Ising network of six spins with a mode that reaches two spins

With Pauli matrices X, Y, Z, and no cut-off on the quanta, whose energy is the unit,
H = h + a†a + gV(a + a†), g = 0.4,
h = 0.25(X₁ + X₂ + X₃ + X₄ + X₅ + X₆) + 0.25(Z₁Z₂ + Z₂Z₃ + Z₂Z₅ + Z₃Z₄ + Z₃Z₆ + Z₄Z₅ + Z₅Z₆),
V = X₁ + X₅.
Enclose the lowest energy E.

Bounds are rounded outwards (lower ones down, upper ones up). Gaps come from the printed numbers.

h has the lowest level −2.1307. With |A|² = A†A, dropping |a + gV|² leaves h − 0.16V² ≥ −2.617, where
V² = 2 + 2X₁X₅.
The bound ignores the commutators
C = [h, V] = 0.5i(Y₁Z₂ + Z₂Y₅ + Z₄Y₅ + Y₅Z₆),
D = [V, C] = −Z₁Z₂ − Z₂Z₅ − Z₄Z₅ − Z₅Z₆,
C†C = 1 + 0.5(Y₁Y₅ + Z₂Z₄ + Z₂Z₆ + Z₄Z₆) + 0.5(Y₁Z₂Z₄Y₅ + Y₁Z₂Y₅Z₆).

Eigenstates have ⟨[H, Va]⟩ = ⟨(C − V)a − gV²⟩ = 0. Adding cg times this and its adjoint turns the square into |a + g(1 − c)V − gcC|², and leaves h − g²[(1 + c²)V² − c(1 − c)D + c²C†C]. Its lowest level, a lower bound on E for any c, is at least −2.602 at c = 0.05, −2.593 at 0.1, −2.591 at 0.15, −2.594 at 0.2 and −2.604 at 0.25 (near the best of eleven values tried, 30 ms in all). For c = 0.15 the operator is
h − 0.1636V² + 0.0204D − 0.0036C†C = −0.3308 + 0.25(X₁ + X₂ + X₃ + X₄ + X₅ + X₆) + 0.2296(Z₁Z₂ + Z₂Z₅ + Z₄Z₅ + Z₅Z₆) − 0.3272X₁X₅ − 0.0018(Y₁Y₅ + Z₂Z₄ + Z₂Z₆ + Z₄Z₆) + 0.25(Z₂Z₃ + Z₃Z₄ + Z₃Z₆) − 0.0018(Y₁Z₂Z₄Y₅ + Y₁Z₂Y₅Z₆).

The adiabatic bound works with the coordinate q = (a + a†)/2 instead. The zero-point energy of an oscillator of frequency κ gives a†a ≥ (1 − κ²)q² − (1 − κ)/2, and what is left can be minimized at each q. The lowest level of h + 0.8qV is concave in q, so it lies above its chords, and its slope is at most 1.6 in size. At q = −1, −0.8, …, 1 it is at least −2.57, −2.32, −2.108, −1.972, −1.983, −2.131, −2.349, −2.603, −2.877, −3.164, −3.459. With κ = 0.35 the worst piece is −1.984 − 1.475q + 0.8775q² − 0.325, at q ≈ 0.840, so E ≥ −2.929. A finer and wider grid gives −2.928 at κ = 0.35, and a coherent state at q = 0.7 gives E ≤ −2.528.

Ritz gives −2.421 with 1 quantum, −2.519 with 2 and −2.5532 with 4. From below, E ≥ x if every 64×64 pivot Fₙ = h + n − x − (n + 1)g²VFₙ₊₁⁻¹V is positive, where a completed square shows Fₙ ≥ n/2 for large n. With that and Ritz at 16 quanta, E is in [−2.5543337, −2.5543336] (0.1 s). Relative to the shift from h's level (≈ 0.424) the gaps are 15% (square), 8.6% (commutator) and 88% (adiabatic).

uncertified means | h | V² | D | C†C
lowest level at c = 0 | −2.09 | 3.31 | 2.27 | 1.82
at c = 0.15 | −2.07 | 3.40 | 2.09 | 1.79
Ritz state, with ⟨a†a⟩ ≈ 0.49 | −2.03 | 3.49 | 1.82 | 1.86

As g varies, with the lower bounds on the left:
g | square | commutator (c) | adiabatic (κ) | E | coherent state
0.1 | −2.158 | −2.156 (0.2) | −2.268 (0.85) | [−2.152, −2.151] | −2.145
0.2 | −2.243 | −2.233 (0.2) | −2.440 (0.7) | [−2.219, −2.218] | −2.200
0.3 | −2.392 | −2.373 (0.15) | −2.655 (0.5) | [−2.347, −2.346] | −2.319
0.4 | −2.617 | −2.591 (0.15) | −2.928 (0.35) | [−2.555, −2.554] | −2.528
0.6 | −3.319 | −3.292 (0.1) | −3.698 (0.15) | [−3.254, −3.253] | −3.241
0.8 | −4.376 | −4.355 (0.05) | −4.795 (0.1) | [−4.325, −4.324] | −4.319